Two-sided bounds on the three lowest Pᵉ levels of charges −1, −2/3, +2 with masses 1, 2, ∞

Particles 1, 2 and 3 have charges −1, −2/3, +2 and masses 1, 2, ∞, and move in continuous space. With ħ = 1,
H = p₁²/2 + p₂²/4 − 2/r₁ − 4/(3r₂) + 2/(3r₁₂),
where r₁ and r₂ are measured from particle 3.
The Pᵉ sector has L = 1 and even parity. It has no s orbitals, so its continuum starts at E∞ = −0.5, the 2p energy of the pair (1, 3). Enclose its lowest levels E₁ ≤ E₂ ≤ E₃, relative to the binding energies Bₖ = E∞ − Eₖ.

Bounds and the final ranges are rounded outwards (lower ends down, upper ends up). Gaps, shortfalls and percentages in the text come from the printed numbers, unless stated otherwise.

Dropping the repulsion. Removing the positive term 2/(3r₁₂) lowers every level and leaves the hydrogenic energies −2/n₁² − 16/(9n₂²), of which those with both particles above 2p lie in the continuum. So E₁ ≥ −0.9445 (2p2p), E₂ ≥ −0.6976 (2p3p), E₃ ≥ −0.6667 (3p2p) and E₄ ≥ −0.6112 (2p4p). Particle 1's orbital is named first, and the two are coupled to L = 1. The radial functions begin 2p ∝ r₁ exp(−r₁), 3p ∝ r₁(1 − (1/3)r₁) exp(−(2/3)r₁), 2p ∝ r₂ exp(−(4/3)r₂), 3p ∝ r₂(1 − (4/9)r₂) exp(−(8/9)r₂) and 4p ∝ r₂(1 − (2/3)r₂ + (4/45)r₂²) exp(−(2/3)r₂).

Bazley's projection. Part of the repulsion can be put back: summed over the lowest j of these states, Cauchy–Schwarz gives 1/r₁₂ ≥ Σ |m⟩(D⁻¹)ₘₙ⟨n| with Dₘₙ = ⟨m|r₁₂|n⟩. For 2p2p, 2p3p, 3p2p and 2p4p,
D ≈ [3.19, −0.457, −0.749, −0.172; −0.457, 5.40, −0.0669, −1.25; −0.749, −0.0669, 6.58, −0.0300; −0.172, −1.25, −0.0300, 9.05],
(2/3)D⁻¹ ≈ [0.218, 0.0204, 0.0251, 0.00705; 0.0204, 0.129, 0.00372, 0.0183; 0.0251, 0.00372, 0.104, 0.00134; 0.00705, 0.0183, 0.00134, 0.0763],
whose diagonal keeps 88%, 88%, 83% and 84% of their mean repulsions 0.249, 0.146, 0.126 and 0.0907. Adding such a matrix, unrounded, to the j energies and diagonalizing gives the bounds below, for some of the j tried. States left out keep their energies, and are named in brackets where they set a bound.
j | up to | E₁ ≥ | E₂ ≥ | E₃ ≥ | E₄ ≥
1 | 2p2p | −0.7352 | −0.6976 (2p3p) | −0.6667 (3p2p) | −0.6112 (2p4p)
2 | 2p3p | −0.7346 | −0.6667 (3p2p) | −0.6112 (2p4p) | −0.5712 (2p5p)
3 | 3p2p | −0.7324 | −0.6112 (2p4p) | −0.5730 | −0.5712 (2p5p)
4 | 2p4p | −0.7322 | −0.5761 | −0.5712 (2p5p) | −0.5695 (4p2p)
5 | 2p5p | −0.7322 | −0.5761 | −0.5695 (4p2p) | −0.5580
6 | 4p2p | −0.7316 | −0.5761 | −0.5591 | −0.5494 (2p6p)
7 | 2p6p | −0.7315 | −0.5761 | −0.5591 | −0.5367
13 | 2p11p | −0.7312 | −0.5761 | −0.5590 | −0.5367

Temple and Lehmann. Take the bound on E₄ as ρ = −0.5367. No level lies between E₃ and ρ, so (H − E₃)(H + 0.5367) ≥ 0. Any ψ with ⟨H⟩ < −0.5367 and variance σ² then gives E₃ ≥ ⟨H⟩ − σ²/(−0.5367 − ⟨H⟩). Temple's bound uses the third Rayleigh–Ritz function, and Lehmann's the function that maximizes the right-hand side, among
ψ = AP(Ω) exp(−r₁ − 0.56r₂) + AP(Ω − 1) exp(−0.56r₁ − 1.3r₂) + AP(Ω − 2) exp(−1.2r₁ − 1.2r₂),
where wⱼ = xⱼ + iyⱼ, A = w₁z₂ − z₁w₂, and each P(n) is any polynomial of degree n in r₁, r₂, r₁₂ (absent for n < 0). For φ = A exp(−r₁ − 0.56r₂), with θᵢ the angle at particle i,
Hφ/φ ≈ −0.5784 − 0.773/r₂ + 2/(3r₁₂),
[H, r₁₂]φ/φ ≈ −3/r₁₂ + cos θ₁ + 0.28 cos θ₂,
so a factor 1 + (2/9)r₁₂ cancels φ's pole at r₁₂ = 0. The table gives the Ritz upper bound, that function's variance, the two lower bounds, and the gap from Lehmann to Ritz.
Ω | terms | Ritz | σ² | Temple | Lehmann | gap/B₃ | seconds
1 | 5 | −0.509 | 0.0135 | – | – | – | 0.02
2 | 15 | −0.5527 | 0.00144 | −0.643 | −0.574 | 0.39 | 0.04
3 | 34 | −0.5548 | 4.33e-5 | −0.5572 | −0.5562 | 0.026 | 0.07
4 | 65 | −0.554841 | 3.00e-6 | −0.55501 | −0.554941 | 0.0018 | 0.2
5 | 111 | −0.5548419 | 3.43e-7 | −0.554861 | −0.554856 | 2.6e-4 | 0.5
6 | 175 | −0.55484195 | 7.39e-8 | −0.5548461 | −0.5548448 | 5.2e-5 | 1
7 | 260 | −0.55484196 | 1.88e-8 | −0.5548430 | −0.55484266 | 1.3e-5 | 4
Up to Ω = 1 the Ritz value exceeds −0.5367, so no lower bound is given. Interval arithmetic certifies −0.55484266 ≤ E₃ ≤ −0.55484196, and the upper bound gives the scale B₃ ≈ 0.05484.

A certificate of 10 terms:
ψ = (1 − 0.33r₂ + 0.06r₂² − 0.0052r₂³) A exp(−r₁ − 0.56r₂) + (−0.13r₂ + 0.025r₁r₂ − 0.03r₁² − 0.0064r₁r₁₂) A exp(−0.56r₁ − 1.3r₂) + (−0.36r₂ + 0.24r₁₂) A exp(−1.2r₁ − 1.2r₂)
has ⟨H⟩ ≈ −0.55117 and σ² ≈ 1.85e-4. Subtracting 1.85e-4/0.01447 gives E₃ ≥ −0.5640, which is 0.17 B₃ short of the upper bound. Refitting without each term in turn, with unrounded coefficients, multiplies the shortfall by 2.8, 2.0, 1.8, 1.8, 1.7, 1.9, 2.9, 1.4, 1.9, 3.0. With so few terms the bound is still weaker than Bazley's −0.5590.

Uncertified moments of three trial functions for E₃, where a cusp is the mean logarithmic slope of ψ/A at contact:
function | Ritz, Ω = 2 | Lehmann, Ω = 2 (mostly level 2) | Ritz, Ω = 7
⟨r₁⟩ | 6.690 | 4.392 | 7.552
⟨r₂⟩ | 3.229 | 4.177 | 2.918
⟨r₁₂⟩ | 8.251 | 6.887 | 8.814
⟨1/r₁₂⟩ | 0.1525 | 0.1629 | 0.1416
cusp in r₁ (Kato's value: −1) | −0.9537 | −1.003 | −0.9998
cusp in r₂ (Kato's value: −4/3) | −1.324 | −1.342 | −1.333
cusp in r₁₂ (Kato's value: 2/9) | 0.0444 | 0.246 | 0.218

Level 2. The lower bound on E₃, rounded down, now serves as ρ = −0.5549, with
ψ = AP(Ω) exp(−r₁ − 0.58r₂) + AP(Ω − 1) exp(−0.58r₁ − 1.3r₂) + AP(Ω − 2) exp(−1.2r₁ − 1.2r₂). Its first term has Hφ/φ ≈ −0.5841 − 0.753/r₂ + 2/(3r₁₂).
Ω | terms | Ritz | σ² | Temple | Lehmann | gap/B₂ | seconds
1 | 5 | −0.5716 | 8.06e-4 | −0.620 | −0.611 | 0.54 | 0.02
2 | 15 | −0.5728 | 9.13e-5 | −0.5780 | −0.5761 | 0.045 | 0.04
3 | 34 | −0.572937 | 8.19e-6 | −0.57340 | −0.57309 | 0.0021 | 0.1
4 | 65 | −0.5729408 | 6.21e-7 | −0.572976 | −0.572957 | 2.2e-4 | 0.2
5 | 111 | −0.5729410 | 7.43e-8 | −0.5729452 | −0.5729437 | 3.7e-5 | 0.6
6 | 175 | −0.572941045 | 1.42e-8 | −0.57294184 | −0.57294158 | 7.3e-6 | 2
7 | 260 | −0.572941046 | 3.59e-9 | −0.57294125 | −0.57294118 | 1.8e-6 | 4
So −0.57294118 ≤ E₂ ≤ −0.572941046, and the upper bound gives the scale B₂ ≈ 0.07294.

A certificate of 9 terms:
ψ = (r₂ + 0.26r₁₂ − 0.048r₁r₂ + 0.05r₁r₁₂) A exp(−r₁ − 0.58r₂) + (−0.82r₂ − 0.29r₁₂ + 0.25r₁r₂ − 0.3r₁² − 0.076r₂r₁₂) A exp(−0.58r₁ − 1.3r₂)
has ⟨H⟩ ≈ −0.57063 and σ² ≈ 7.65e-5. Subtracting 7.65e-5/0.01573 gives E₂ ≥ −0.5755, which is 0.035 B₂ short of the upper bound. Refitted without each term in turn, the shortfall grows by factors of 49, 5.0, 1.7, 1.8, 2.8, 1.9, 2.2, 20, 1.2.

What mattered for E₂. With the space at Ω = 5 restricted in one way at a time, the unrounded bounds lie this far from the unrounded Ritz value at Ω = 7, in units of B₂:
restriction | terms | Ritz above | Lehmann below
full space | 111 | 1.8e-7 | 3.6e-5
without exp(−0.58r₁ − 1.3r₂) | 76 | 0.0093 | 0.0087
without exp(−1.2r₁ − 1.2r₂) | 91 | 7.0e-6 | 2.2e-4
no r₁₂ in P | 46 | 0.013 | 0.35
even powers of r₁₂ in P | 69 | 3.2e-4 | 0.027
P linear in r₁₂ | 77 | 3.7e-5 | 0.0021
P quadratic in r₁₂ | 96 | 5.8e-7 | 7.7e-5
exact cusps for each exponential | 67 | 1.7e-5 | 5.5e-4

Level 1. The lower bound on E₂, rounded down, now serves as ρ = −0.573, with
ψ = AP(Ω) exp(−r₁ − 0.93r₂) + AP(Ω − 1) exp(−0.8r₁ − 1.3r₂) + AP(Ω − 1) exp(−1.7r₁ − 1.7r₂). Its first term has Hφ/φ ≈ −0.716225 − 0.403/r₂ + 2/(3r₁₂).
Ω | terms | Ritz | σ² | Temple | Lehmann | gap/B₁ | seconds
0 | 1 | −0.69 | 0.0129 | −0.81 | −0.81 | 0.55 | 0.02
1 | 6 | −0.71859 | 0.00121 | −0.7270 | −0.7241 | 0.025 | 0.03
2 | 18 | −0.71945 | 8.78e-5 | −0.72005 | −0.71988 | 0.0020 | 0.07
3 | 40 | −0.7194768 | 6.94e-6 | −0.719525 | −0.719512 | 1.6e-4 | 0.1
4 | 75 | −0.71947839 | 6.15e-7 | −0.7194826 | −0.7194816 | 1.5e-5 | 0.4
5 | 126 | −0.719478502 | 7.74e-8 | −0.71947904 | −0.71947887 | 1.7e-6 | 0.9
6 | 196 | −0.7194785095 | 1.08e-8 | −0.719478584 | −0.719478563 | 2.4e-7 | 2
So −0.719478563 ≤ E₁ ≤ −0.7194785095, and the upper bound gives the scale B₁ ≈ 0.2195.

A certificate of 8 terms:
ψ = (r₂) A exp(−r₁ − 0.93r₂) + (15 + 1.5r₁₂ − 0.54r₁r₂ + 0.36r₂r₁₂) A exp(−0.8r₁ − 1.3r₂) + (8.3 + 2.7r₂² + 4.2r₁r₁₂) A exp(−1.7r₁ − 1.7r₂)
has ⟨H⟩ ≈ −0.719245 and σ² ≈ 1.441e-4. Subtracting 1.441e-4/0.146245 gives E₁ ≥ −0.72024, which is 0.0035 B₁ short of the upper bound. Refitted without each term in turn, the shortfall grows by factors of 2.4, 31, 4.1, 2.8, 1.8, 3.4, 2.8, 2.7.

Where the slack in E₁ is. By quadrature, each range of the larger distance holds these shares of the Ritz function's probability and variance:
max(r₁, r₂) | probability at Ω = 5 | σ² at Ω = 1 | σ² at Ω = 5
below 1 | 0.2% | 4.4% | 9.1%
1 to 2 | 11.4% | 35.9% | 28.8%
2 to 4 | 62.0% | 39.0% | 34.6%
4 to 10 | 26.3% | 20.7% | 26.6%
above 10 | 0.1% | < 0.1% | 0.9%

Bazley's slack. At j = 13, with an eigenvector of about 0.979 2p2p − 0.16 3p2p − 0.12 2p3p − 0.035 4p2p + …, the bound E₁ ≥ −0.7312 falls short of the best upper bound by 0.053 B₁. By the unrounded bounds, adding the single state 3p3p recovers 0.48% of the shortfall, 3d3d 8.5%, 3p4p 0.083%, 3d4d 1.1%, 4p3p 0.081% and 4d3d 1.2%. These gains needn't add, and these states together recover 14%.

What follows. Far out, particle 2 feels −2/(3r) and has reduced mass 2, so B = 4/(9ν²) defines an effective quantum number ν. Particle 1 doesn't stay in its 2p orbital, of mean radius 2.50, in E₃ (⟨r₁⟩ ≈ 7.55), so ν isn't given there. The last 3 columns show how far each lower bound falls short of the best upper one, divided by that level's scale.
k | Bₖ | ν | no repulsion | Bazley | Lehmann
1 | 0.2194785095 to 0.2194785630 | 1.423 to 1.424 | 1.0 | 0.053 | 2.4e-7
2 | 0.072941046 to 0.072941180 | 2.468 to 2.469 | 1.7 | 0.043 | 1.8e-6
3 | 0.05484196 to 0.05484266 | – | 2.0 | 0.076 | 1.3e-5